Weighted clusters for a compass–Γ-type model on an eight-coordinated trigonal net, K = (−1, −1), Γ = 1

Spins 1/2 with Pauli matrices σ = (X, Y, Z) sit on an infinite eight-coordinated trigonal net. Its 3D cell has three sites (A1 to A3), and A2(−1,1,−1) is A2 shifted by (−1,1,−1) cells. Each cell's twelve bonds form two symmetry classes:
class 1, K₁ = −1: x-bonds A1–A2(−1,1,−1), A1–A3(−1,1,0), A2–A3(0,0,1); y-bonds A1–A2(1,0,0), A1–A3(0,−1,−1), A2–A3(−1,−1,−1) (making sheets)
class 2, K₂ = −1: z-bonds A1–A2, A1–A2(0,1,−1), A1–A3(−1,0,0), A1–A3(0,0,−1), A2–A3, A2–A3(−1,−1,0) (making a connected net)
H = Σ K σᵞᵢσᵞⱼ + Γ Σ (σᵅᵢσᵝⱼ + σᵝᵢσᵅⱼ) counts each bond once, with Γ = 1. Here γ is the bond's own axis, and α and β are the other two. Bound the ground-state energy per site, e.

Bounds are rounded outwards (lower ones down, upper ones up). Unless stated otherwise, gaps and percentages come from the printed numbers.

Let k₁, k₂ be the means of ⟨σᵞσᵞ⟩ over each class and g₁, g₂ those of ⟨σᵅσᵝ + σᵝσᵅ⟩ over each class. Then e = −2k₁ − 2k₂ + 2g₁ + 2g₂. A symmetry that permutes the bonds' axes permutes X, Y and Z with them, by a rotation that includes time reversal if the permutation is odd. One bond is diagonal in Bell states, with levels 1, 1, −3, 1. Term by term, e ≥ −4 × 3 = −12.0000.

Any state bounds e from above. These repeat a unit along the given cell vectors, perhaps with commuting or disjoint gates on top, so that interval arithmetic can evaluate them on the infinite lattice.
optimized unit | repeated by | e ≤
six unentangled spins | (1,1,0) (1,0,1) (0,1,1) | −3.3722
six spins with 24 commuting gates exp(−iθSᶻSᶻ), one a bond, in local axes | (1,1,0) (1,0,1) (0,1,1) | −3.8557
one 12-site cluster | (1,0,1) (1,0,−1) (0,2,0) | −3.6173
one 12-site cluster joined by four 3-site gates | (1,0,1) (1,0,−1) (0,2,0) | −3.7510

For Anderson's cluster bound, spread one cell's total couplings, −6 for k₁, −6 for k₂, 6 for g₁ and 6 for g₂, over the matching terms in a cluster, to make an operator W. Averaged over its symmetry copies, ⟨W⟩ = 3e in the ground state, so e ≥ λ/3 for its lowest eigenvalue λ. The weights can be tuned, and other terms added with weights that cancel over equivalent places, since neither changes that average. These are four of 28 clusters tried with tuned weights, each the best trade-off of bound and simplicity in its size range, except III, picked as a weaker contrast:
I, A1 with five of its eight neighbours: A1, A2, A3(−1,0,0), A2(0,1,−1), A3(0,−1,−1), A2(1,0,0)
II, A1 with seven of its eight neighbours: A1, A2, A3(−1,0,0), A2(0,1,−1), A3(0,−1,−1), A2(1,0,0), A3(0,0,−1), A3(−1,1,0)
III, a class-2 bond with six of its 14 neighbours: A1, A2, A1(−1,0,0), A2(1,0,0), A1(1,−1,1), A2(−1,1,−1), A3(0,0,1), A3(−1,1,0)
IV, A1 with its eight neighbours and one further site: A1, A2, A3(−1,0,0), A2(0,1,−1), A3(0,−1,−1), A2(1,0,0), A3(−1,1,0), A2(−1,1,−1), A3(0,0,−1), A1(0,−1,0)

The table has certified lower bounds on e, with the number of free weights in brackets. The gap is from a row's best bound to the best trial state's energy, relative to that energy's magnitude, 3.8557.
cluster | sites | bonds by class | equal weights | tuned weights | added pair terms | gap | seconds
I | 6 | 3+3 | −6.0251 | −5.6481 (8) | −5.0701 (79) | 31% | 2
II | 8 | 4+4 | −5.4952 | −5.1604 (12) | −4.5198 (186) | 17% | 23
III | 8 | 8+3 | −6.7069 | −6.1725 (8) | −6.1638 (57) | 60% | 3
IV | 10 | 7+5 | −5.5571 | −4.8705 (20) | not run | 26% | 6
On II, tuned weights close 20% of the gap from −5.4952 and added pair terms 39%. The 6 sites of I beat the 8 of III by 1.0937.

Number the sites of II from 1 to 8. Each row's terms share its weight evenly.
for | terms | equal weight | mean in a ground state of that W | tuned weight
k₁ | 1–5 | −1.5 | 0.429 | −1.7
k₁ | 1–6 | −1.5 | 0.429 | −1.8
k₁ | 1–8 | −1.5 | 0.375 | −2
k₁ | 5–6 | −1.5 | 0.866 | −0.5
k₂ | 1–2 | −1.5 | 0.375 | −1.5
k₂ | 1–3 | −1.5 | 0.375 | −1.5
k₂ | 1–4 | −1.5 | 0.375 | −1.5
k₂ | 1–7 | −1.5 | 0.375 | −1.5
g₁ | 1–5 | 1.5 | −0.507 | 2.1
g₁ | 1–6 | 1.5 | −0.507 | 2
g₁ | 1–8 | 1.5 | −0.956 | 1.8
g₁ | 5–6 | 1.5 | −1.597 | 0.1
g₂ | 1–2 | 1.5 | −0.956 | 1.5
g₂ | 1–3 | 1.5 | −0.956 | 1.5
g₂ | 1–4 | 1.5 | −0.956 | 1.5
g₂ | 1–7 | 1.5 | −0.956 | 1.5
Equal weights let g₁ be −1.597 on 5–6 but −0.507 on the equivalent 1–5. Tuning gives these two terms the weights 0.10 and 2.1, and both means become −0.835 in a mixture of the tuned W's lowest states. With these rounded weights, interval Cholesky factorization proves W ≥ −15.4846, so e ≥ −5.1616. The table's −5.1604 comes from a separate certificate, with the weights tuned to seven decimals.

That optimum still tells apart operators that the lattice makes equivalent. Added terms equalize the sets (a), (b) and (c) in turn, each the best of up to four tried, using 13 of the 174 further free weights.
set | added terms | mean just before its turn | weight
(a) | Y₂Z₆ | 0.423 | 0.91
(a) | Z₂X₆ | −0.110 | −0.86
(a) | X₃Z₈ | 0.457 | 0.78
(a) | Z₃Y₈ | −0.082 | −0.71
(a) | X₅Z₇ | −0.110 | −0.82
(a) | Z₅Y₇ | 0.423 | 0.7
(b) | Y₃Z₅ | 0.417 | 0.71
(b) | Z₃X₅ | 0.084 | −0.83
(b) | Y₄Z₆ | 0.359 | 0.91
(b) | Z₄X₆ | −0.027 | −0.87
(b) | X₇Z₈ | 0.409 | 0.8
(b) | Z₇Y₈ | 0.080 | −0.72
(c) | X₂X₄ | 0.647 | 0.24
(c) | Y₂Y₄ | 0.243 | 0.04
(c) | X₃X₇ | 0.446 | −0.12
(c) | Y₃Y₇ | 0.380 | −0.16
The 16 earlier weights are now −2.26, −1.58, −2.52, 0.36, −1.3, −1.69, −1.34, −1.67, 1.81, 2.18, 1.83, 0.18, 1.44, 1.55, 1.44, 1.57. With this rounding, W ≥ −13.7813, so e ≥ −4.5938, a gain of 0.5678. With unrounded weights, the three steps bring 83%, 15% and 2% of the gain. The table's −4.5198 comes from a separate certificate, with all 186 free weights tuned to seven decimals.

The best lower bound is the table's entry for II with added pair terms, whose certificate isn't printed. So −4.5198 ≤ e ≤ −3.8557, which is 0.4835 to 1.1476 below the unentangled state's −3.3722.
uncertified mean | optimum of cluster II | best trial state | difference × coefficient in e
k₁ | 0.5285 | 0.4441 | 0.1688
k₂ | 0.1525 | 0.0781 | 0.1488
g₁ | −0.6108 | −0.4491 | 0.3234
g₂ | −0.9681 | −0.9566 | 0.0230
The last column adds up to 0.6640, which differs from cluster II's gap of 0.6641 owing to rounding.

Retuning cluster II, without added terms, at other values of Γ gives these bounds, beside its uncertified means:
Γ | e ≥ | k₁ | k₂ | g₁ | g₂
0.25 | −2.9599 | 0.36 | 0.79 | −1.02 | −0.28
0.5 | −3.6397 | 0.37 | 0.75 | −0.99 | −0.42
0.75 | −4.3662 | 0.37 | 0.69 | −0.98 | −0.52
1.25 | −6.0767 | 0.54 | 0.18 | −0.82 | −1.04
1.5 | −7.0117 | 0.53 | 0.15 | −0.83 | −1.05
2 | −8.9024 | 0.52 | 0.14 | −0.84 | −1.06
Used as a trial state at another Γ, the original ground state has energy e + (2g₁ + 2g₂)(Γ − 1), which can't be below that row's bound. Since e ≤ −3.8557, Γ = 2 gives 2g₁ + 2g₂ ≥ (−8.9024 + 3.8557)/1 ≥ −5.047 and Γ = 0.25 gives 2g₁ + 2g₂ ≤ (−2.9599 + 3.8557)/(−0.75) ≤ −1.194.